The monomer–dimer gas on a three-dimensional net with coordination 4 and 10

The infinite net has sites A and B in each cell (r₁,r₂,r₃). The bonds are A–B, A–B(−1,0,0), A–B(0,−1,0), A–B(0,0,−1), B–B(1,0,0), B–B(0,0,1), B–B(1,0,−1) and their translates, where a bare letter means cell 0. Dimers cover bonds, no two sharing a site, with activity z = 1/2. Bound the pressure p = lim (ln Z)/N per site.

Bounds are rounded outwards (lower ones down, upper ones up). Gaps and percentages come from the printed numbers.

By Heilmann–Lieb the matching polynomial's roots are real, with squares x ≤ 4(10 − 1) = 36. So p is the mean of g(x) = ½ ln(1 + (1/2)x), whose derivatives alternate in sign. By Godsil, ⟨xᵏ⟩ counts closed walks of length 2k on the tree of self-avoiding paths.

From A, the paths of 1, 2, … steps number 4, 36, 246, 1578, and the closed walks of 2, 4, … steps 4, 4² + 4×9 = 52, 4³ + 2×4×36 + 4×9² + 246 = 922, then 18712 and 408550.
From B, the paths of 1, 2, … steps number 10, 66, 426, 2718, and the closed walks of 2, 4, … steps 10, 10² + 4×3 + 6×9 = 166, 10³ + 2×10×66 + 4×3² + 6×9² + 426 = 3268, then 70042 and 1579144.
With five rings of 3 bonds per cell, the mean first departs from that on the tree of all non-reversing paths at k = 3: 2110 − 6×5/2 = 2095.

For k = 0, 1, …, the moments mₖ = ⟨xᵏ⟩ begin 1, 7, 109, 2095, 44377, 993847, 23074999, 549464713. The means of (36 − x)xᵏ begin 29, 143, 1829, 31043, 603725, 12703493.

A Gauss, Radau or Lobatto rule replaces the spectrum by a few weighted nodes with the same moments up to order K, fixing none, one or both ends of x's range as nodes. The others are the roots of a polynomial that is orthogonal under the weight which vanishes at those ends. The rule integrates a Hermite interpolant of g, whose remainder has one sign, so rules with a node at 0 give lower bounds and the others upper bounds.
K = 1: Lobatto gives (29/36) g(0) + (7/36) g(36), so p ≥ 0.286.
   Gauss gives g(7), so p ≤ 0.753.
K = 2: Radau gives (60/109) g(0) + (49/109) g(109/7), so p ≥ 0.488.
   Radau gives (841/901) g(143/29) + (60/901) g(36) ≈ 0.58005 + 0.09804, so p ≤ 0.679.
K = 3: Lobatto gives 0.4950 g(0) + 0.4817 g(1829/143) + (232/9957) g(36) ≈ 0 + 0.482 + 0.034, so p ≥ 0.516.
   Gauss, from the roots of 5x² − 111x + 232, gives 0.7339 g(2.336) + 0.2661 g(19.86) ≈ 0.2839 + 0.3182, so p ≤ 0.603.
K = 4: Radau, from the roots of 232x² − 6857x + 37339, gives 0.3918 g(0) + 0.4353 g(7.199) + 0.1729 g(22.36) ≈ 0 + 0.332 + 0.216, so p ≥ 0.548.
   Radau, from the roots of 2716x² − 53225x + 91159, gives 0.6871 g(1.896) + 0.3043 g(17.70) + 0.008630 g(36) ≈ 0.229 + 0.348 + 0.013, so p ≤ 0.590.
K = 5: Lobatto, from the roots of 91159x² − 2462919x + 11712098, gives 0.3657 g(0) + 0.42704 g(6.160) + 0.20425 g(20.86) + 0.0030379 g(36) ≈ 0 + 0.300 + 0.249 + 0.004, so p ≥ 0.553.
   Gauss, from the roots of 1219x³ − 44119x² + 375793x − 375385, gives 0.5750 g(1.149) + 0.3012 g(11.28) + 0.1238 g(23.77) ≈ 0.1305 + 0.2851 + 0.1582, so p ≤ 0.574.

Gaps are relative to the last row's midpoint, p ≈ 0.565.
K | p ≥ | p ≤ | gap/p
6 | 0.560 | 0.572 | 2.1%
7 | 0.5617 | 0.5672 | 0.97%
8 | 0.5635 | 0.5665 | 0.53%
9 | 0.5639 | 0.5655 | 0.28%
These rules and 9 exact moments took 2 s. The Mayer series begins 7/4 − 109/16 + 2095/48 − 44377/128 ≈ −308.1, with growing terms. Over a range of z, K = 8 gives:
z | p ≥ | p ≤
1/8 | 0.256046 | 0.256075
1/4 | 0.39198 | 0.39238
1/2 | 0.5635 | 0.5665
1 | 0.765 | 0.778
2 | 0.990 | 1.027
5 | 1.308 | 1.404

The covered share of the sites is ρ = ⟨zx/(1 + zx)⟩. Its derivatives in x alternate too, and the rules without the top node are Padé approximants. These are the first few.
ρ ≤ 7z/(1 + 7z) ≤ 0.7778
ρ ≥ 49z/(7 + 109z) ≥ 0.3983
ρ ≤ (35z + 232z²)/(5 + 111z + 232z²) ≤ 0.6372
ρ ≥ (1624z + 22711z²)/(232 + 6857z + 37339z²) ≥ 0.4993
ρ ≤ (8533z + 175962z² + 375385z³)/(1219 + 44119z + 375793z² + 375385z³) ≤ 0.5799
K = 9 gives 0.5439 ≤ ρ ≤ 0.5521. The Bethe approximation, which ignores rings, gives p ≈ 0.5657, and that lies 0.035% of p above the upper bound.